Carrying a lower bound's operators from one geometry to the next: 8 electrons in 6 orbitals of trans-dichloroethylene with its Cl1–C2–C3–Cl4 dihedral at 160°

trans-dichloroethylene (C₂H₂Cl₂, SMILES Cl/C=C/Cl, with its heavy atoms numbered from the left), turned about its C2–C3 bond so that the dihedral Cl1–C2–C3–Cl4 is 160° (from 180°). Bond lengths in Å: C2–C3 1.32; C2–H5 1.08. We keep 8 electrons in 6 localized RHF/6-31G orbitals, and freeze the other 40. Filled in the mean field: 1 = σ(C2–H5), 2 = p(Cl1), 3 = p′(Cl1), 4 = π(C2–C3). Empty: 5 = π*(C2–C3), 6 = σ*(C2–H5).

Let a_p and b_p remove an up and a down electron from orbital p, and E_pq = a_p†a_q + b_p†b_q. Then H = Σ h_pq E_pq + ½ Σ (pq|rs) (E_pq E_rs − δ_qr E_ps) is defined by these rounded integrals, with h_pq = h_qp and (pq|rs) = (qp|rs) = (rs|pq). Any others are set to zero. That can drop small repulsion integrals, apart from their mean field, which we add to h. With that and the rounding, this H is only a model of the active space. Energies are in millihartree.
h11 = −3167, h22 = −2865, h33 = −2858, h44 = −2583, h55 = −2313, h66 = −2206, h12 = 51, h13 = 25, h14 = 15, h15 = 4, h16 = −272, h24 = 63, h25 = −18, h26 = −3, h34 = −103, h35 = 23, h36 = −1, h45 = −370, h56 = −27
(11|11) = 702, (11|22) = 243, (11|33) = 241, (11|44) = 381, (11|55) = 398, (11|66) = 648, (22|22) = 524, (22|33) = 467, (22|44) = 231, (22|55) = 240, (22|66) = 239, (33|33) = 524, (33|44) = 232, (33|55) = 241, (33|66) = 236, (44|44) = 465, (44|55) = 465, (44|66) = 370, (55|55) = 486, (55|66) = 385, (66|66) = 651
(14|14) = 21, (15|15) = 28, (16|16) = 158, (23|23) = 29, (25|25) = 6, (26|26) = 3, (34|34) = 3, (35|35) = 10, (45|45) = 141, (46|46) = 13, (56|56) = 18
(11|12) = 9, (11|13) = 5, (11|15) = −4, (11|16) = 14, (11|24) = −10, (11|25) = −13, (11|26) = −19, (11|34) = 13, (11|35) = 18, (11|36) = −7, (11|45) = 119, (22|12) = −7, (22|13) = −3, (22|16) = 29, (22|24) = −5, (22|25) = 28, (22|26) = 18, (22|34) = 6, (22|35) = −32, (22|36) = 6, (22|45) = 39, (33|12) = −6, (33|13) = −4, (33|16) = 30, (33|24) = −4, (33|25) = 22, (33|26) = 15, (33|34) = 6, (33|35) = −39, (33|36) = 8, (33|45) = 39, (44|16) = 77, (44|25) = −20, (44|26) = −7, (44|35) = 29, (44|36) = −3, (55|16) = 86, (55|23) = −3, (55|25) = −20, (55|26) = −7, (55|35) = 30, (55|36) = −3, (55|56) = −3, (66|12) = 9, (66|13) = 5, (66|15) = −3, (66|16) = −15, (66|24) = −9, (66|25) = −12, (66|26) = −20, (66|34) = 12, (66|35) = 17, (66|36) = −8, (66|45) = 110
(12|16) = −8, (13|16) = −3, (14|15) = 23, (14|46) = 14, (14|56) = 17, (15|46) = 16, (15|56) = 20, (16|24) = −3, (16|25) = −4, (16|26) = 6, (16|34) = 4, (16|35) = 6, (16|36) = 3, (16|45) = 39, (23|25) = −3, (24|45) = −12, (25|26) = 3, (25|35) = −6, (25|45) = 3, (26|35) = −3, (34|45) = 18, (35|45) = −6, (46|56) = 15

E₀ is the lowest energy of this finite-basis H for 8 electrons with total spin 0. ⟨H⟩ is linear in the moments γ_pq = ⟨E_pq⟩ and Γ(pq|rs) = ⟨E_pq E_rs⟩ − δ_qr γ_ps, the spin-free one- and two-electron reduced density matrices (RDMs). As H is real, we can take the state to be real, with γ_pq = γ_qp and Γ(pq|rs) = Γ(rs|pq) = Γ(qp|sr). Minimizing ⟨H⟩ over all values of the moments that meet a chosen set of necessary conditions is a semidefinite program, and gives a lower bound (the variational 2-RDM method, or bootstrap).

Our operators are the excitations E_pq, the triplet excitations M_pq = √6 b_p†a_q, the singlet pairs S_pq = b_q a_p + b_p a_q, the triplet pairs T_pq = √6 a_q a_p, the hole pairs S† and T†, and c_p = √2 a_p and c†. The square roots only clear fractions. Averaging a state over all directions of its spin leaves γ and Γ unchanged, so we always do so, for trial states too. Then γ and Γ determine the averages of our operators' products. Normal ordering gives
⟨M_pq†M_rs⟩ = 3δ_pr γ_qs − Γ(qp|rs) − 2Γ(qs|rp)
⟨S_pq†S_rs⟩ = Γ(pr|qs) + Γ(ps|qr)
For holes, add 2δ_pq w_rs + 2δ_rs w_pq − δ_ps w_rq − δ_rq w_ps to each Γ(pq|rs), where w = δ − γ.

The N-representability conditions that we impose are:
- Sum rules, two for the number of electrons and one for the total spin: Σ γ_pp = 8, Σ_r Γ(pq|rr) = 7γ_pq and Σ_r Γ(pr|rq) = −2γ_pq.
- Box bounds: 0 ≤ γ_pp ≤ 2, 0 ≤ Γ(pp|qq) ≤ 4, and any other γ is within ±1 and Γ within ±2.
- ⟨A†A⟩ ≥ 0 for each single operator A above.
- The square O†O has ⟨O†O⟩ ≥ 0 for every real combination O of the operators in a chosen basis, so that their moment matrix ⟨A†B⟩ is positive semidefinite. It has a block for each type of operator, and the constant 1 counts as type E. Complete blocks give the P (S, T), Q (S†, T†) and G (E, M) conditions.

This H is small enough to diagonalize, so we do that first. To make a trial state, we take the main kets of the exact lowest state, and optimize and round their amplitudes. This trial state, which we don't normalize, gives an upper bound. In its kets, pq creates the singlet pair a_p†b_q† + a_q†b_p†, and pp creates a_p†b_p†.
ψ = 200|11 22 33 44⟩ − 41|11 22 33 55⟩ − 17|22 33 44 66⟩ − 4|11 22 34 55⟩ + 4|14 22 33 56⟩ + 4|22 33 55 66⟩ − 3|22 33 44 55⟩ − 2|11 22 44 55⟩ + 2|11 24 33 55⟩ − |11 22 33 56⟩ − |11 22 33 66⟩ − |11 23 44 55⟩ − |11 33 44 55⟩ + |12 33 44 66⟩ + |13 22 44 66⟩ + |14 22 33 55⟩ − |16 22 33 45⟩ − |16 22 35 44⟩
Its energy is U ≈ −13703.814, and its correlation energy, counted from its first ket, is 47. The orbitals hold 1.98, 2.00, 2.00, 1.92, 0.09 and 0.02 electrons, each rounded separately. By the gap we mean U minus the lower bound, and by a gain or loss a rise or fall of the lower bound. We also solve with complete blocks beforehand, and use that bound and E₀ to judge our progress and decide when to stop.

We start from 15 operators, and add 35 by a quick search that, after each solve, takes the candidate with the highest estimated gain per operator. That gives this basis:
Complete blocks: T†
Block E: E25, E35, E45, E54, E55, E56, E65
Block M: M22, M24, M34, M44
Block S: S14, S15, S36, S46, S56
Block S†: all but S24† and S34†
The bound is then −13752.0.

At each step we look for single operators or small groups that would rule out the current minimizer, and shortlist them, mainly by cheap estimates that use ψ. We try each candidate by solving again, and keep the one that raises the bound most per operator. Those that we show or work through are picked afterwards: the winner, and a sample that favours large gains and violations. Choices are made before rounding, and ties or very near ties are broken arbitrarily. Gains, losses and computed bounds follow from the rounded gaps, so a very small gain or loss shows as zero. Moments, matrix entries, weights and other diagnostics are each rounded from unrounded values, so they can disagree in the last digits, or show as zero when small. Numbers are computed in floating point unless they are called proved. Proved bounds are rounded outwards, and the windows between them come from the printed numbers, as do percentages. By the minimizer we mean the optimal moments, taken near their analytic centre if they aren't unique.

In tables, O combines the new operators, and perhaps some already in the basis, so that its square has a negative average at the minimizer.

Steps 1 to 4, showing only what we keep:
step | gap | add | O | ⟨O†O⟩ | in ψ | gain
1 | 48.2 | E16, E61 | E16 + 0.9 E45 + 0.4 E54 + 0.3 E61 | −0.59 | 0.14 | 14.2
2 | 34.0 | E66 | E66 + 0.9 E25 − 0.6 E16 | −0.23 | 0.037 | 10.6
3 | 23.36 | E46 | E46 + 0.9 E66 | −0.50 | 0.027 | 3.52
4 | 19.84 | E15 | E15 + 0.8 E56 | −0.14 | 0.013 | 3.02

The dual solution is a certificate: it writes ⟨H⟩ as the bound plus nonnegative terms, such as weighted squares. A term's slack is its value in ψ, so the slacks add up to the gap and show where the bound, or ψ, falls short. In a tight certificate, an operator's square can therefore have a large weight only if the operator nearly annihilates ψ. A certificate's split into squares isn't unique, so squares that we quote in different places can come from different splits. If a square averages to −v at the minimizer, forcing it up to zero should raise the bound by about kv²/2, where k is its stiffness. A new operator often gains more than that, since it allows other squares too. One extra solve gives the stiffness of every square: 1/k = gᵀ(∇²Φ)⁻¹g, where g is the gradient of that average with respect to the independent moments, and Φ = −μ Σ log det is the interior-point solver's barrier, summed over the blocks and scalar inequalities, at the central path's point with μ = gap/200.

Step 5. The gap is 16.82. We try 29 candidates, and show 9.
Terms with most slack, taking at most one from each block: the square of S11† − 0.76 S26† + 0.4 S44† − 0.33 S16† + … with weight 65 has 3.5; the square of E45 − 0.95 E16 + 0.87 E35 − 0.56 E25 + … with weight 53 has 2.3.
(a) The minimizer has Γ(24|46) = −0.19 (0.00 in ψ; coefficient 0 in ⟨H⟩). For A = M26 and B = M44,
⟨A†A⟩ = 3γ66 − 2Γ(22|66) − Γ(26|62) = 0
⟨A†B⟩ = −2Γ(24|46) − Γ(26|44) = 0.45, ⟨B†B⟩ = 3γ44 − 3Γ(44|44) = 0.04
So O = A − B has ⟨O†O⟩ = −0.86, against 0.009 in ψ.
Adding M26 would give the enlarged matrix the lowest eigenvalue −0.43, whose eigenvector's square has stiffness 1.7, which suggests a gain of 0.16. It gains 1.62.
(b) The minimizer has Γ(26|66) = 0.15 (0.00 in ψ; coefficient −40 in ⟨H⟩, counting every term with this moment) and Γ(36|66) = 0.08 (0.00 in ψ; coefficient −16 in ⟨H⟩). For A = M26, B = M66 and C = M36,
⟨A†A⟩ = 3γ66 − 2Γ(22|66) − Γ(26|62) = 0
⟨A†B⟩ = −3Γ(26|66) = −0.44, ⟨B†B⟩ = 3γ66 − 3Γ(66|66) = 0.10
⟨A†C⟩ = −2Γ(23|66) − Γ(26|63) = −0.02, ⟨B†C⟩ = −3Γ(36|66) = −0.24, ⟨C†C⟩ = 3γ66 − 2Γ(33|66) − Γ(36|63) = 0
So O = A + B + 0.6C has ⟨O†O⟩ = −1.1, against 0.01 in ψ.
Adding M26, M36 and M66 would give eigenvalue −0.68 and stiffness 5.0, so we expect 1.2. They gain 2.16, and separately they gain 1.62, 0.27 and 0.01.
(c) The minimizer has Γ(34|46) = −0.09 (0.00 in ψ; coefficient 0 in ⟨H⟩) and Γ(36|44) = −0.07 (0.00 in ψ; coefficient −6 in ⟨H⟩). For A = S34† and B = S46†,
⟨A†A⟩ = 2 − γ33 − γ44 + Γ(33|44) + Γ(34|43) = 0
⟨A†B⟩ = −γ36 + Γ(34|46) + Γ(36|44) = −0.16, ⟨B†B⟩ = 2 − γ44 − γ66 + Γ(44|66) + Γ(46|64) = 0.12
So O = A + 0.7B has ⟨O†O⟩ = −0.17, against 0.041 in ψ.
Adding S34† would give eigenvalue −0.18 and stiffness 0.46, so we expect 0.01. It gains 2.77.
Gains from other candidates: E26 → 1.96; E42 → 2.33; M36 → 0.27; S26 and S66 → 2.36; S35 and S66 → 0.36; S24† → 2.72.
We keep S34†, which puts a singlet pair into p′(Cl1) and π(C2–C3). To see why S34† and S55† go together, note that S34†|11 22 34 55⟩ = −S55†|11 22 33 44⟩. These kets have amplitudes −4 and 200 in ψ, so they cancel in S34† − 0.02 S55†. Its square averages to 0.000011 in ψ, against 0.0015 for S34† alone. The new certificate has S34† in the square of S34† + 0.05 S45† − 0.03 S55† + …, with weight 179, and its cross terms with S34† supply 20 of the coefficient 36 of Γ(34|45) in ⟨H⟩.

Step 6. The gap is 14.05. We try 28 candidates, and show 6.
(a) The minimizer has Γ(24|46) = −0.19 (0.00 in ψ; coefficient 0 in ⟨H⟩), γ44 = 1.89, γ66 = 0.03, Γ(22|66) = 0.06, Γ(26|44) = −0.06, Γ(26|62) = −0.03 and Γ(44|44) = 1.88. For O = M26 − M44,
⟨O†O⟩ = [3γ66 − 2Γ(22|66) − Γ(26|62)] + [3γ44 − 3Γ(44|44)] + 2[2Γ(24|46) + Γ(26|44)] = 0.00 + 0.03 − 0.88 = −0.85, against 0.009 in ψ.
Adding M26 would give eigenvalue −0.42 and stiffness 12, so we expect 1.1. It gains 1.62.
(b) The minimizer has Γ(24|46) = −0.19 (0.00 in ψ; coefficient 0 in ⟨H⟩) and Γ(26|44) = −0.06 (0.00 in ψ; coefficient −14 in ⟨H⟩). For A = S24† and B = S46†,
⟨A†A⟩ = 2 − γ22 − γ44 + Γ(22|44) + Γ(24|42) = 0
⟨A†B⟩ = −γ26 + Γ(24|46) + Γ(26|44) = −0.29, ⟨B†B⟩ = 2 − γ44 − γ66 + Γ(44|66) + Γ(46|64) = 0.11
So O = A + 0.8B has ⟨O†O⟩ = −0.39, against 0.052 in ψ.
Adding S24† would give eigenvalue −0.27 and stiffness 1.1, so we expect 0.04. It gains 3.12.
Gains from other candidates: E42 → 2.26; M25 → 1.07; S11, S26 and S66 → 3.92; S11 and S66 → 1.99.
We keep S24†, which puts a singlet pair into p(Cl1) and π(C2–C3). Note that S24†|11 24 33 55⟩ = −S55†|11 22 33 44⟩. These kets have amplitudes 2 and 200 in ψ, so they cancel in S24† + 0.01 S55†. Its square averages to 0.0000028 in ψ, against 0.00038 for S24† alone. The new certificate has S24† in the square of S24† + 0.09 S34† + 0.05 S25† − 0.03 S45† + 0.013 S55† + …, with weight 223, and its cross terms with S24† supply −15 of the coefficient −24 of Γ(24|45) in ⟨H⟩.

Steps 7 to 9, showing only what we keep:
step | gap | add | O | ⟨O†O⟩ | in ψ | gain
7 | 10.93 | E11, E44 | E66 + 0.7 E11 − 0.7 E44 − 0.7 E55 | −0.077 | 0.0059 | 3.39
8 | 7.54 | E14, E51, E64 | E46 + 0.5 E14 + 0.5 E65 + 0.1 E51 + 0.03 E64 | −0.014 | 0.029 | 1.14
9 | 6.40 | M16, M45, M54, M61 | M16 + 0.9 M45 − 0.2 M54 − 0.1 M61 | −0.12 | 0.003 | 1.42

With 16 operators added, the gap is 4.98. We stop here, and accept this gap against the 2.042 that complete blocks would leave. We try removing each operator in turn, and drop 9 that add little. We keep these, with a gap of 5.04:
Complete blocks: S†, T†
Block E: E11, E14, E15, E16, E25, E35, E44, E45, E46, E51, E54, E55, E56, E61, E64, E65, E66
Block M: M16, M45, M54, M61

The sum-of-squares certificate for the conditions that we chose, rounded to rational numbers and verified in exact arithmetic, proves E₀ ≥ −13708.86. These are some of its main squares:
weight | operator | slack
365 | E16 − 0.15 E66 + 0.14 E55 + 0.13 E45 + … | 0.4
165 | E45 + 0.31 E66 − 0.29 E55 + 0.29 E11 + … | 0.3
56 | M16 + 0.14 M45 − 0.1 M61 − 0.06 M54 | 0.1
20 | M45 − 0.21 M54 + … | 0.1
Since E16 takes an electron from the nearly empty σ*(C2–H5), it nearly annihilates ψ, and its square averages to only 0.016 there.
The sum E11 + E66 counts the electrons in σ(C2–H5) and σ*(C2–H5) together, and that number fluctuates much less than its parts: its variance is 0.0011 in ψ, against 0.031 for E66 alone.
Note that M16|22 33 44 66⟩ = −M61|11 22 33 44⟩. These kets have amplitudes −17 and 200 in ψ, so they cancel in M16 − 0.085 M61. Its square averages to 0.0027 in ψ, against 0.046 for M16 alone.

With the trial state, we have proved −13708.86 ≤ E₀ ≤ −13703.81, a window of 5.05, or 11% of ψ's correlation energy. Our earlier diagonalization gave E₀ ≈ −13704.09, so the lower bound is off by 4.77 and the upper by 0.28.

The next geometry: 8 electrons in 6 orbitals of trans-dichloroethylene with its Cl1–C2–C3–Cl4 dihedral at 100°. We number each geometry's orbitals to match the last as well as we can, by their names, integrals and mean-field density, and carry each operator over by those numbers. H now has these integrals:
h11 = −3168, h22 = −2861, h33 = −2867, h44 = −2570, h55 = −2326, h66 = −2219, h12 = 49, h13 = 37, h14 = 56, h15 = −1, h16 = −274, h24 = 117, h25 = −32, h26 = −3, h34 = −72, h35 = 13, h36 = −1, h45 = −362, h46 = 12, h56 = −86
(11|11) = 698, (11|22) = 247, (11|33) = 242, (11|44) = 383, (11|55) = 393, (11|66) = 646, (22|22) = 511, (22|33) = 464, (22|44) = 237, (22|55) = 250, (22|66) = 241, (33|33) = 530, (33|44) = 233, (33|55) = 244, (33|66) = 238, (44|44) = 461, (44|55) = 461, (44|66) = 371, (55|55) = 478, (55|66) = 380, (66|66) = 649
(14|14) = 22, (15|15) = 26, (16|16) = 159, (23|23) = 29, (24|24) = 5, (25|25) = 18, (26|26) = 4, (35|35) = 4, (45|45) = 138, (46|46) = 13, (56|56) = 17
(11|12) = 7, (11|13) = 7, (11|14) = −6, (11|15) = −15, (11|16) = 16, (11|24) = −21, (11|25) = −26, (11|26) = −23, (11|34) = 6, (11|35) = 8, (11|36) = −11, (11|45) = 116, (11|56) = −8, (22|12) = −5, (22|13) = −5, (22|14) = 6, (22|15) = 7, (22|16) = 32, (22|24) = −9, (22|25) = 51, (22|26) = 20, (22|34) = 4, (22|35) = −15, (22|36) = 9, (22|45) = 39, (22|56) = 7, (33|12) = −4, (33|13) = −6, (33|15) = 5, (33|16) = 30, (33|24) = −8, (33|25) = 44, (33|26) = 17, (33|34) = 4, (33|35) = −20, (33|36) = 11, (33|45) = 37, (33|56) = 5, (44|14) = −6, (44|15) = −4, (44|16) = 75, (44|25) = −39, (44|26) = −8, (44|35) = 15, (44|36) = −5, (44|46) = −5, (44|56) = −9, (55|14) = −4, (55|15) = −4, (55|16) = 84, (55|25) = −38, (55|26) = −6, (55|35) = 16, (55|36) = −5, (55|56) = −10, (66|12) = 8, (66|13) = 7, (66|14) = −6, (66|15) = −12, (66|16) = −16, (66|24) = −19, (66|25) = −24, (66|26) = −24, (66|34) = 6, (66|35) = 8, (66|36) = −12, (66|45) = 108, (66|56) = −9
(12|14) = −4, (12|15) = −5, (12|16) = −10, (13|16) = −4, (14|15) = 23, (14|16) = 7, (14|46) = 14, (14|56) = 16, (15|16) = 5, (15|46) = 15, (15|56) = 19, (16|24) = −6, (16|25) = −8, (16|26) = 6, (16|36) = 4, (16|45) = 38, (23|35) = 5, (24|45) = −25, (25|26) = 6, (25|35) = −6, (25|45) = 6, (34|45) = 10, (35|45) = −4, (46|56) = 14

As before, we first diagonalize H, solve with complete blocks, and make a trial state:
ψ = 500|11 22 33 44⟩ − 117|11 22 33 55⟩ − 45|22 33 44 66⟩ − 13|11 22 33 56⟩ + 13|11 24 33 55⟩ + 13|14 22 33 56⟩ + 11|14 22 33 55⟩ + 11|22 33 55 66⟩ − 9|11 22 34 55⟩ − 8|11 33 44 55⟩ − 8|22 33 44 55⟩ − 6|22 33 44 56⟩ − 4|11 22 33 66⟩ − 3|11 23 44 55⟩ + 3|12 33 44 66⟩ + 3|14 22 33 66⟩ + 2|11 22 33 45⟩ + 2|11 24 33 56⟩ − 2|11 33 44 56⟩ + 2|12 33 44 55⟩ + 2|13 22 44 66⟩ − 2|15 26 33 44⟩ − 2|16 22 33 44⟩ − 2|16 22 33 45⟩ − |16 24 33 55⟩
Its energy is U ≈ −13671.465, and its correlation energy, counted from its first ket, is 51. The orbitals hold 1.98, 2.00, 2.00, 1.89, 0.11 and 0.02 electrons.

With the same 57 operators, the bound is −13677.93 and the gap is 6.46. This is what removing some of them would lose, for the last H and for this one:
operator | loss before | loss now
E66 | 9.75 | 11.33
S15† | 0.59 | 1.19
S25† | 72.3 | 163.1
S44† | 169.5 | 196.9
S45† | 7.15 | 9.92
S56† | 24.17 | 24.5
T13† | 16.73 | 0.54
T16† | 1.06 | 2.44
T34† | 0.69 | 0.60

Step 1. The gap is 6.46. We try 29 candidates, and show 8.
Slack in each block or other part of the certificate, leaving out any that rounds to zero: single operators 0.1, E 2.8, M 0.4, S† 2.1, T† 1.1.
The off-diagonal moments that lower the minimizer's energy most, relative to ψ, are Γ(16|16) = −0.205 (−0.177 in ψ; coefficient 159 in ⟨H⟩), γ45 = 0.012 (0.006 in ψ; coefficient −724 in ⟨H⟩) and Γ(45|45) = −0.462 (−0.440 in ψ; coefficient 138 in ⟨H⟩).
add | lowest eigenvector of the enlarged matrix | eigenvalue −v | eigenvector's square in ψ | k | kv²/2 | gain
E26 | 0.7 E26 − 0.4 E66 + 0.3 E55 − 0.3 E45 + … | −0.029 | 0.0048 | 680 | 0.29 | 0.55
E41 | 0.6 E14 − 0.3 E41 − 0.3 E56 − 0.3 E46 + … | −0.0066 | 0.0080 | 13000 | 0.28 | 0.62
M21 | 0.8 M16 − 0.4 M21 − 0.3 M45 − 0.08 M61 + … | −0.0044 | 0.0028 | 6300 | 0.06 | 0.13
M26, M44, M66 | 0.7 M26 + 0.6 M66 − 0.4 M44 + 0.09 M16 + … | −0.062 | 0.0073 | 160 | 0.31 | 0.48
M26, M66 | 0.8 M26 + 0.6 M66 + 0.08 M16 + 0.05 M45 + … | −0.050 | 0.0061 | 160 | 0.20 | 0.36
M51 | 0.9 M45 + 0.3 M16 − 0.2 M54 − 0.03 M51 + … | −0.0048 | 0.011 | 2800 | 0.03 | 0.09
M62 | M16 − 0.1 M61 + 0.08 M45 − 0.02 M62 + … | −0.0025 | 0.0046 | 19000 | 0.06 | 0.10
S11, S66 | S66 + 0.1 S11 | −0.010 | 0.0017 | 4800 | 0.24 | 0.32
We keep E41, which moves an electron from σ(C2–H5) to π(C2–C3).

Step 2. The gap is 5.84. We try 30 candidates, and show 7.
Terms with most slack: the square of E14 + 0.49 E45 + 0.46 E25 − 0.42 E44 + … with weight 72 has 1.4; the square of S24† + 0.72 S11† + 0.56 S44† − 0.53 S15† + … with weight 34 has 0.7; the square of T16† + 0.92 T24† − 0.65 T26† + 0.52 T15† + … with weight 40 has 0.43.
add | eigenvector | −v | in ψ | k | kv²/2 | gain
E26 | 0.7 E26 − 0.4 E66 − 0.3 E45 + 0.3 E55 + … | −0.027 | 0.0037 | 770 | 0.28 | 0.57
E52 | 0.7 E45 − 0.5 E16 + 0.4 E25 + 0.05 E52 + … | −0.0047 | 0.0028 | 15000 | 0.17 | 0.50
M26, M66 | 0.8 M26 + 0.6 M66 + 0.09 M16 + 0.06 M45 + … | −0.048 | 0.0066 | 150 | 0.17 | 0.34
M46 | 0.9 M45 − 0.4 M46 − 0.2 M54 + 0.08 M16 + … | −0.013 | 0.0083 | 810 | 0.07 | 0.14
M52 | M45 − 0.2 M54 + 0.1 M16 − 0.04 M52 + … | −0.0086 | 0.011 | 3500 | 0.13 | 0.19
S11, S66 | S66 + 0.1 S11 | −0.0068 | 0.0016 | 4800 | 0.11 | 0.15
S44, S55, S66 | 0.8 S55 + 0.6 S66 + 0.2 S44 | −0.057 | 0.027 | 150 | 0.24 | 0.30
We keep E26, which moves an electron from σ*(C2–H5) to p(Cl1). Since E26 puts an electron into the nearly full p(Cl1), it nearly annihilates ψ, and its square averages to only 0.0003 there. The new certificate has E26 in the square of E25 − 0.61 E26 + 0.33 E66 − 0.31 E55 + …, with weight 52, and its cross terms with E26 supply −21 of the coefficient −48 of Γ(26|66) in ⟨H⟩.

With 2 operators added, the gap is 5.27. We stop here, and accept this gap against the 2.008 that complete blocks would leave. We try removing each operator in turn, and drop T56†, which adds little. The gap is then 5.36.

The sum-of-squares certificate for the conditions that we chose, rounded to rational numbers and verified in exact arithmetic, proves E₀ ≥ −13676.83. These are some of its main squares:
weight | operator | slack
421 | E16 − 0.12 E66 + 0.12 E55 + 0.11 E61 + … | 0.4
133 | E45 + 0.36 E66 − 0.34 E44 + 0.34 E11 + … | 0.5
80 | M16 − 0.1 M61 + 0.05 M45 − 0.04 M54 | 0.2
18 | M45 − 0.24 M54 − 0.03 M61 | 0.3
Note that E16|22 33 44 66⟩ = E61|11 22 33 44⟩. These kets have amplitudes −45 and 500 in ψ, so they cancel in E16 + 0.09 E61. Its square averages to 0.0028 in ψ, against 0.019 for E16 alone.

With the trial state, we have proved −13676.83 ≤ E₀ ≤ −13671.46, a window of 5.37, or 11% of ψ's correlation energy. Our earlier diagonalization gave E₀ ≈ −13671.73, so the lower bound is off by 5.10 and the upper by 0.27.

Here is a summary, with the gap that each H has if we give it the final basis, or complete blocks:
Cl1–C2–C3–Cl4 in degrees | gap at first | added | dropped | kept | gap then | with the final basis | with complete blocks
160 | 48.2 | 16 | 9 | 57 | 5.04 | 16.65 | 2.042
100 | 6.46 | 2 | 1 | 58 | 5.36 | 5.36 | 2.008